17 free fermions in a polyomino of 14 squares

· · A · · ·
· B C D E F
G H I J K ·
· L M N · ·

A to N are unit squares. Spinless fermions fill the lowest 17 levels λₙ of the continuum −∇² in their union, which has hard walls. Bound each level and the total energy. Which level is sin πx sin πy?

Bounds are rounded outwards (lower ones down, upper ones up). Gaps and percentages come from the printed bounds.

With area 14, the Li–Yau bound on the sum is 2π×17²/14 ≥ 129.7. Cutting the region into rectangles, and freeing each side that isn't entirely wall, lowers every level. A rectangle's levels are π² times the sum of (half-waves/length)² along x and y:

piece | size | hard on | levels/π²
A | 1×1 | left, right, top | 1 + (1/2)² = 5/4; too high: 1 + (3/2)² = 13/4
BCDHIJLMN | 3×3 | bottom | 0 + (1/6)² = 1/36; (1/3)² + (1/6)² = 5/36; 0 + (1/2)² = 1/4; (1/3)² + (1/2)² = 13/36; (2/3)² + (1/6)² = 17/36; 0 + (5/6)² = 25/36; (2/3)² + (1/2)² = 25/36; (1/3)² + (5/6)² = 29/36; 1 + (1/6)² = 37/36; (2/3)² + (5/6)² = 41/36; 1 + (1/2)² = 5/4; too high: 0 + (7/6)² = 49/36
EK | 1×2 | bottom, top | 0 + (1/2)² = 1/4; 0 + 1 = 1; 1 + (1/2)² = 5/4; too high: 1 + 1 = 2
F | 1×1 | right, bottom, top | (1/2)² + 1 = 5/4; too high: (3/2)² + 1 = 13/4
G | 1×1 | left, bottom, top | (1/2)² + 1 = 5/4; too high: (3/2)² + 1 = 13/4

Hard partitions raise every level:

piece | size | levels/π²
A, F, G | 1×1 | 1 + 1 = 2; too high: 1 + 2² = 5
BCDHIJLMN | 3×3 | (1/3)² + (1/3)² = 2/9; (1/3)² + (2/3)² = 5/9; (2/3)² + (1/3)² = 5/9; (2/3)² + (2/3)² = 8/9; (1/3)² + 1 = 10/9; 1 + (1/3)² = 10/9; (2/3)² + 1 = 13/9; 1 + (2/3)² = 13/9; (1/3)² + (4/3)² = 17/9; (4/3)² + (1/3)² = 17/9; 1 + 1 = 2; (2/3)² + (4/3)² = 20/9; (4/3)² + (2/3)² = 20/9; too high: 1 + (4/3)² = 25/9
EK | 1×2 | 1 + (1/2)² = 5/4; 1 + 1 = 2; too high: 1 + (3/2)² = 13/4

Crouzeix–Raviart levels μₙ on triangles of diameter at most h give 1/λₙ ≤ 1/μₙ + (0.1893h)² (Liu). This proves λ₁₉ ≥ 22.8, which lets the Lehmann–Goerisch method turn 18 piecewise polynomial Ritz functions into lower bounds. Level by level, there are four lower bounds and two upper ones:

n | ≥ cut | ≥ enclosing 6×4 box | ≥ Liu | ≥ Lehmann | ≤ Ritz | ≤ partitioned
1 | 0.27 | 0.89 | 1.80 | 1.81671 | 1.81673 | 2.20
2 | 1.37 | 1.71 | 3.82 | 3.86004 | 3.86006 | 5.49
3 | 2.46 | 2.74 | 4.98 | 5.03526 | 5.03528 | 5.49
4 | 2.46 | 3.08 | 6.12 | 6.19313 | 6.19316 | 8.78
5 | 3.56 | 3.56 | 8.39 | 8.49568 | 8.49571 | 10.97
6 | 4.66 | 4.93 | 9.04 | 9.17346 | 9.17352 | 10.97
7 | 6.85 | 5.00 | 9.86 | 10.01560 | 10.01567 | 12.34
8 | 6.85 | 5.82 | 11.32 | 11.47062 | 11.47068 | 14.26
9 | 7.95 | 6.64 | 12.09 | 12.27248 | 12.27256 | 14.26
10 | 9.86 | 6.85 | 13.43 | 13.61087 | 13.61095 | 18.65
11 | 10.14 | 7.47 | 14.35 | 14.58112 | 14.58122 | 18.65
12 | 11.24 | 8.01 | 14.58 | 14.80208 | 14.80222 | 19.74
13 | 12.33 | 9.32 | 15.88 | 16.15729 | 16.15743 | 19.74
14 | 12.33 | 9.93 | 17.47 | 17.75657 | 17.75679 | 19.74
15 | 12.33 | 10.14 | 18.46 | 18.75339 | 18.75418 | 19.74
16 | 12.33 | 10.48 | 19.35 | 19.73918 | 19.73922 | 19.74
17 | 12.33 | 10.96 | 19.77 | 20.20140 | 20.20275 | 21.94

Below, bracketing sums the cut and partitioned columns, and the finer Liu row and the last row sum theirs. The other rows are separate runs. Rows with a polynomial degree use Lehmann–Goerisch and Ritz, on meshes that are plain or graded towards the re-entrant corners. Liu's totals are compared with the last upper bound.

method | size | total ≥ | total ≤ | gap/upper | time
bracketing | 5 and 5 pieces | 129 | 243 | 47% | –
Liu, h = 0.50 | 316 edges | 166.2 | – | 19% | 50 ms
Liu, h = 0.13 | 5296 edges | 200.7 | – | 1.6% | 0.7 s
degree 2 | 93 functions | no bound, as Ritz value 18 is 24.49 | 221.3 | – | 8 ms
degree 3 | 223 functions | 198.4 | 205.2 | 3.3% | 30 ms
degree 3, graded | 835 functions | 202.4 | 204.4 | 0.98% | 60 ms
degree 5, graded | 4131 functions | 203.9348 | 203.9382 | 0.0017% | 0.3 s

The function sin πx sin πy vanishes on every grid line, so 2π² = 19.739… is an exact level. Only the enclosure of λ₁₆ contains it, so it is that level, and simple. It has 14 nodal domains, where Courant's theorem allows 16.